The transverse-field Ising model on a polyhedron of 16 triangles and 6 quadrilaterals, at Γ = 0.5

With Pauli matrices on 16 sites, H = C − Γ Σ Xᵢ and C = Σ J ZᵢZⱼ over 36 bonds:
J = 1 on the path 1–2–…–16, 1–4, 1–8, 2–4, 2–8, 2–9, 3–10, 3–11, 4–6, 4–7, 5–11, 6–11, 6–14, 7–15, 8–15, 8–16, 9–13, 10–12, 10–13, 11–14, 13–15, 13–16
Bound the lowest energy E₀.

Bounds are rounded outwards (lower ones down, upper ones up), and the values g(b) are rounded down before they are summed. Errors come from the printed bounds.

C is least, −20, in 2 configurations, such as {2,4,6,8,10,11,13,15} down, which frustrates 2–4, 2–8, 4–6, 6–11, 8–15, 10–11, 10–13, 13–15. So −20 − 16×0.5 = −28 ≤ E₀ ≤ −20. Give each site half of its bonds' energy, of size at most ½Σ|J|. Xᵢ anticommutes with that, so E₀ ≥ −4×√(0.5² + 1.5²) − 4×√(0.5² + 2²) − 4×√(0.5² + 2.5²) − 4×√(0.5² + 3²) ≥ −36.935. That ignores frustration. Sharing out only 0.15C, and bounding the rest by C's minimum, E₀ ≥ −0.85×20 − 4×√(0.5² + 0.225²) − 4×√(0.5² + 0.3²) − 4×√(0.5² + 0.375²) − 4×√(0.5² + 0.45²) ≥ −26.717.

No off-diagonal element is positive, so E₀ ≥ min Hψ/ψ over configurations, for any ψ > 0 (Barta). Take ψ = r^(C/2) with r = 0.657. If flipping site i raises C by 2bᵢ, then Hψ/ψ = Σ g(bᵢ) with g(b) = −b/2 − 0.5×0.657ᵇ, which is at least −3.041 at b = 6, −2.562 at 5, −2.094 at 4, −1.642 at 3, −1.216 at 2, −0.829 at 1, −0.5 at 0, −0.262 at −1, −0.159 at −2, −0.264 at −3, −0.684 at −4, −1.585 at −5, −3.217 at −6. The worst configuration at 7 of the 27 values of C:
C | configurations | down spins of the worst | Hψ/ψ
−20 | 2 | {2,4,6,8,10,11,13,15} | 4g(4) + 4g(3) + 4g(2) + 4g(1) ≥ −23.124
−18 | 8 | {2,4,6,8,10,11,13} | 4g(4) + 3g(3) + 4g(2) + 4g(1) + g(−1) ≥ −21.744
−16 | 40 | {2,4,8,10,11,13} | 6g(4) + 2g(3) + 4g(1) + 2g(0) + 2g(−1) ≥ −20.688
−2 | 8856 | {2,4,8,11} | g(6) + 2g(4) + g(3) + g(2) + 2g(1) + 2g(0) + 3g(−1) + g(−2) + 2g(−3) + g(−6) ≥ −17.435
6 | 4384 | {4,6,8} | g(6) + g(4) + g(3) + g(2) + 2g(1) + 2g(−1) + 3g(−2) + 2g(−3) + g(−4) + g(−5) + g(−6) ≥ −16.666
16 | 440 | {3,5,6} | g(4) + g(3) + g(1) + 2g(0) + 2g(−2) + 5g(−3) + g(−4) + g(−5) + 2g(−6) ≥ −15.906
36 | 2 | {} | 4g(−3) + 4g(−4) + 4g(−5) + 4g(−6) ≥ −23
The other 20 values of C give at least −19.747, so Barta's bound is E₀ ≥ −23.124.

The eigenvector certifies −21.02513 ≤ E₀ ≤ −21.02512. It has mean X ≈ 0.25, and weight ≈ 0.71 on the 2 minima of C. Optimized Barta and Rayleigh bounds, with sizes counted after symmetry, and errors from that upper end relative to the 1.02512 that it gains below −20:
  log ψ ∝ C (1 parameter): −23.115 (204%) and −20.620 (40%)
  a weight per bond (5 parameters, 0.1 s): −21.626 (59%) and −20.836 (18%)
  + ZᵢZⱼ at distance 2 (17 parameters, 0.4 s): −21.085 (5.8%) and −21.003 (2.2%)
  + all ZᵢZⱼ (23 parameters, 0.2 s): −21.075 (4.9%) and −21.009 (1.6%)
  + any function of each bᵢ (33 parameters, 1 s): −21.0341 (0.88%) and −21.0205 (0.45%)
Minimizing ⟨H⟩ subject only to ⟨O†O⟩ ≥ 0 needs no enumeration. It gives −21.635 (59%; 73 moments) with O spanned by 1 and single Paulis, −21.360 (33%; 206 moments) with bond ZZ too and −21.0285 (0.33%; 1758 moments, 6 s) with all bond strings.

The two simple lower bounds at other fields, each retuned, with wC shared out among the sites and the rest bounded by C's minimum:
Γ | w | anticommutation ≥ | r | Barta ≥ | E₀ ≤
0.25 | 0.05 | −23.41 | 0.577 | −21.22 | −20.25
1 | 0.3 | −33.44 | 0.744 | −28.07 | −23.99
3 | 0.85 | −60.29 | 0.8711 | −54.41 | −50.57
10 | 1 | −164.24 | 0.9537 | −162.33 | −160.84